The head of the 1 ← 0 band of ²³Na³²S⁻

For the ¹Σ⁺ state of ²³Na³²S⁻, let ρ = r/(2.433 Å) > 0 be the scaled bond length and z = 1 − 1/ρ. At rotational quantum number J, in cm⁻¹,

H_J = 0.213(−d²/dρ² + J(J + 1)/ρ²) + V, V = 125900z² − 183000z³ − 119000z⁴ + 122000z⁵ + 3200000z⁶.

The constant B = 0.213 belongs to the reduced mass 13.373 u. V was fitted to CCSD(T)/def2-TZVPPD energies from 2.12 to 2.91 Å (rms error 2 cm⁻¹ about its unrounded minimum) and made to keep a single well outside that range; the rounded numbers define H_J.

Its eigenvalues are E(v, J), v = 0, 1, …. The R branch has lines R(J) = E(1, J + 1) − E(0, J). Find a J at which they stop rising and turn back, and prove it. All claims are about this model, not about experiment.

Bounds, including derived ones, are rounded outwards (lower ones down, upper ones up). Widths come from the rounded bounds, not all of which are printed.

An uncertified grid solution has rotational constants B₀ = 0.211977 and B₁ = 0.209920. With m = J + 1 the lines are then near 322.15 + 0.421897m − 0.002057m², highest at J ≈ 101.6. The centrifugal term −4Dm³, with D = 0.213²/125900 = 3.60×10⁻⁷, moves this to 92.4, and the grid's own lines peak at J = 90. A proof needs opposite signs for

R(90) − R(89) = E(1, 91) − E(1, 90) − E(0, 90) + E(0, 89),
R(91) − R(90) = E(1, 92) − E(1, 91) − E(0, 91) + E(0, 90).

Upper bounds alone decide neither. Sharp lower bounds up to v = 1 need a rough one on v = 2. Sturm's theorem gives V ≥ 84500(z + 0.0039)² − 5 on z < 1. This Kratzer potential has the exact levels 84500·1.0039²·(1 − g/n²) − 5, with g = 84500/0.213 = 396713.615 and n = v + ½ + √(g + (J + ½)²). Hence E(2, 89) ≥ 2332.7 (n = 638.679114), E(2, 90) ≥ 2369.3 (n = 638.820568), E(2, 91) ≥ 2406.4 (n = 638.963561) and E(2, 92) ≥ 2443.8 (n = 639.108094).

At J = 91, the 2 functions ρ^(745 + k) exp(−730ρ), k = 0, 1, have Ritz values θ = 1912.21, 2217.03, rounded up. The residuals (H − θᵢ)φᵢ of the Ritz vectors have the Gram matrix

G ≈ [59.81, −12.54; −12.54, 224.7].

The distances to 2406.4 are d = 494.2, 189.4. Lehmann's lower bounds are the eigenvalues of the matrix form of Temple's formula,

θᵢδᵢⱼ − Gᵢⱼ/√(dᵢdⱼ) ≈ [1912.08, 0.04; 0.04, 2215.84],

namely E(0, 91) ≥ 1912.08 and E(1, 91) ≥ 2215.83.

The table's first two rows take their upper bounds from ρ^745 to ρ^746, times exp(−730ρ), and each later row adds one power at either end. Widths of enclosures are relative to 2B = 0.426, the spacing of lines near the band's origin. Bounds that are not printed are kept to 7 decimals. Lehmann's times leave out optimizing the Kratzer potential and the exponents.

lower bounds | width of E(0, 91) | width of E(1, 91) | R(90) − R(89) | R(91) − R(90) | time
Kratzer | 6160% | 16500% | [−97, 97] | [−97, 97] | 200 ms
Lehmann, 2 functions | 31% | 282% | [−1.4, 1.4] | [−1.4, 1.4] | 20 ms
Lehmann, 4 functions | 0.34% | 275% | [−1.2, 1.2] | [−1.2, 1.2] | 20 ms
Lehmann, 6 functions | 0.033% | 0.55% | [−0.0020, 0.0031] | [−0.0074, −0.0023] | 30 ms
Lehmann, 8 functions | 7.0×10⁻⁵% | 0.020% | [0.00044, 0.00060] | [−0.00495, −0.00475] | 30 ms
Lehmann, 10 functions | 2.3×10⁻⁵% | 0.00070% | [0.0005233, 0.0005294] | [−0.0048495, −0.0048432] | 40 ms
Lehmann, 12 functions | 2.3×10⁻⁵% | 2.3×10⁻⁵% | [0.0005262, 0.0005266] | [−0.0048465, −0.0048461] | 50 ms

Both signs are first decided with 8 functions. The last row gives

J | E(0, J) | E(1, J + 1) | R(J)
89 | [1837.5725216, 1837.5725217] | [2179.6853069, 2179.6853070] | [342.1127852, 342.1127854]
90 | [1874.6602695, 1874.6602696] | [2216.7735812, 2216.7735813] | [342.1133116, 342.1133118]
91 | [1912.1356863, 1912.1356864] | [2254.2441517, 2254.2441518] | [342.1084653, 342.1084655]

So the R branch of ²³Na³²S⁻ turns back at J = 90, about 20.0 cm⁻¹ above the band's origin. The rigid estimate 101.6 is 12 lines too late, and the corrected one, 92.4, is 2 lines too late.

Gaps and ratios use the printed bounds unless stated. Intermediate decimals and uncertified values are each rounded from full precision, but the formula for the lines and both estimates of J use the printed constants.